Delsarte–Yudin and Cohn–Woo three-point bounds for 41 particles on the sphere S¹⁵ with the Gaussian core exp(−r²)

N = 41 classical particles lie on the unit sphere in ℝ¹⁶, and r is the chord between two. The energy E sums exp(−r²) over all 820 pairs, and E₀ is its minimum.

Bounds are rounded outwards (lower ones down, upper ones up). The percentages that pairs and triples leave or close come from the printed bounds.

With t = x·y = 1 − r²/2, a pair has f(t) = exp(2t − 2). The zonal polynomials of S¹⁵ are P₁ = t, P₂ = (16t² − 1)/15, P₃ = (6t³ − t)/5, P₄ = (120t⁴ − 36t² + 1)/85, … By the addition theorem, each structure factor S_k = 1 + (2/41) Σ_pairs P_k(t) is a sum of squares. For h = Σ c_k P_k,
E = 840.5 c₀ − 20.5 h(1) + Σ_pairs (f − h) + 20.5 Σ_(k≥1) c_k S_k,
so E₀ ≥ 840.5 c₀ − 20.5 h(1) if h ≤ f and c₁, c₂, … ≥ 0.

Where should h touch f? The uniform moments are ⟨t^j⟩ = 0, 1/16, 0, 1/96, … If S₁ to S_m vanished, a particle's 40 partners would have Σ t^j = 41⟨t^j⟩ − 1 = −1, 25/16, −1, −55/96, … up to j = m. Rule m, the Gauss or Radau quadrature for these sums, puts w partners at each root t of a polynomial. As f's derivatives are nonnegative, its Hermite interpolant there is an h ≤ f. Each has c_k ≥ 0, and proves E₀ ≥ 20.5 Σ w f. The last column is the rule's own 1 + Σ w P_(m+1)(t), which no real configuration can make negative. All entries are calculated from the unrounded t and w.
m | polynomial | t (w) | f(t) | lower bound | S_(m+1)
1 | 40t + 1 | −1/40 (40) | 0.1287 | 105.56 | −1.6
2 | (t + 1)(208t − 3) | −1 (1.55), 0.014 (38.45) | 0.01832, 0.1393 | 110.36 | −0.67
3 | 128t² + 80t − 3 | −0.660 (3.48), 0.035 (36.52) | 0.03612, 0.1453 | 111.357 | 1.7
At m = 4, the rule has a root outside (−1, 1). Rule 3 has S₅ = 0.97, S₆ = 0.89, S₇ = 1.0, S₈ = 1.0, S₉ = 1.0, and nothing negative up to k = 16, so by duality those degrees add nothing.

For an explicit h of degree 3, round the nodes to −0.7, −0.7, 0, 0 (doubled where h is tangent). Calculated unrounded and shown to 6 decimals, f's divided differences are
order 0: 0.033373, 0.033373, 0.135335, 0.135335
order 1: 0.066747, 0.14566, 0.270671
order 2: 0.112734, 0.178586
order 3: 0.094076
h = 0.033373 + 0.066747(t + 0.7) + 0.112734(t + 0.7)² + 0.094076(t + 0.7)²t
= 0.135335 + 0.270671t + 0.244439t² + 0.094076t³
= 0.150613 + 0.28635 P₁ + 0.229162 P₂ + 0.078396 P₃.
Here f − h = (t + 0.7)²t² f⁽⁴⁾(ξ)/24 ≥ 0, h(1) = 0.744521 and E₀ ≥ 111.32.

Could real particles follow rule 3? Call its shells A, B. The polynomials ℓ_a = Σ ℓ_ak P_k that are 1 on shell a and 0 on the others are 0.051 − 1.4368 P₁, 0.949 + 1.4368 P₁. Sums of their products would be uniform averages, so a pair in shell c, at t, would carry 41 Σ ℓ_ak ℓ_bk P_k(t)/n_k − ℓ_a(1)δ_bc − ℓ_b(1)δ_ac triangles with the other sides a and b, where n_k = 1, 16 counts harmonics. The table uses the unrounded t and ℓ.
ab on c | Gram determinant | count
AA on A | −0.885 | −0.616
AB on A | 0.157 | 3.092
BB on A | 0.56 | 33.431
AA on B | 0.157 | 0.294
AB on B | 0.56 | 3.182
BB on B | 0.996 | 32.342
The count is negative for AA on A. About one particle, each of its B partners would see others at azimuthal cosines −0.663 (×3.182), 0.034 (×32.342), so (from the unrounded values) their structure factors on S¹⁴ would start 0, 0, 0.09, 1.71, 0.99, 0.87.

For three distinct particles x, y, z let u = x·y, v = x·z, p = y·z − uv and q = (1 − u²)(1 − v²). The zonal polynomials of the azimuths about x become Q₀ = 1, Q₁ = p, Q₂ = (15p² − q)/14, Q₃ = (17p³ − 3pq)/14, Q₄ = (323p⁴ − 102p²q + 3q²)/224, Q₅ = (399p⁵ − 190p³q + 15pq²)/224, … Averaged over triples, M_k[i, j] = 39⟨u^i v^j Q_k⟩ + ⟨u^(i+j) (1 − u²)^k⟩ is positive semidefinite, by the same addition theorem, and the Gram determinant requires q ≥ p². A semidefinite program adds this up to total degree D, and interval arithmetic verifies its bound.
D | moments | nearest shells t (w) with w > 0.06, uncertified | lower bound | seconds
6 | 22 | −1 (0.2), −0.64 (3.2), 0.01 (27.4), 0.09 (9.3) | 111.402 | 0.2
8 | 40 | −0.75 (2.2), −0.16 (5.9), 0.05 (31.7), 0.47 (0.2) | 111.5526 | 0.2
10 | 66 | −1 (0.2), −0.76 (1.9), −0.35 (0.4), −0.01 (32.5), 0.21 (5) | 111.5923 | 0.6
12 | 101 | −1 (0.1), −0.76 (2.1), 0 (35.1), 0.28 (2.6) | 111.5994 | 2.5
14 | 146 | −1 (0.1), −0.76 (2.1), 0 (35.1), 0.28 (2.6) | no gain | 8.4
16 | 203 | −1 (0.1), −0.76 (2.1), 0 (35.1), 0.28 (2.6) | no gain | 25

The best of 1000 numerical descents has, numerically, 2 kinds of site (25 + 16). Its pairs lie at t = −0.809 (×25), −0.801 (×16), −0.356 (×8), 0 (×714), 0.157 (×16), 0.309 (×25), 0.322 (×16), where f = 0.02684, 0.02724, 0.06646, 0.1353, 0.1853, 0.2511, 0.2578 (at the unrounded t). Its verified energy gives 111.5994 ≤ E₀ ≤ 111.6343. Random positions average 125.64, so the correlation energy (the amount that the upper bound saves) is 14.01. Pairs alone leave 2.0% of the correlation energy. Triples close 16.2% of that at D = 6, 70.5% at D = 8, 84.9% at D = 10, 87.4% at D = 12, 87.4% at D = 14 and 87.4% at D = 16, leaving 0.25%.

At D = 8 the gain over pairs (uncertified) falls to 62% without M₀, 16% without M₁ and 46% without M₂. It stays above 95% without any one of q ≥ p², M₃ and M₄. At D = 14, S₁ to S₅ are 0, 0.0014, 0, 2.0, 0.59 in the relaxed optimum (where 0 means under 10⁻⁴) and 0, 0.0033, 0, 2.0, 0.56 in the trial. On the trial, the certificate's slack comes from M₂ (45%), penalized triangles (31%), M₃ (11%), pairs off the contacts (11%) and smaller terms (2%). No pair's slack can exceed the gap, so interval bounds on it show that a ground state has every r ≥ 0.6.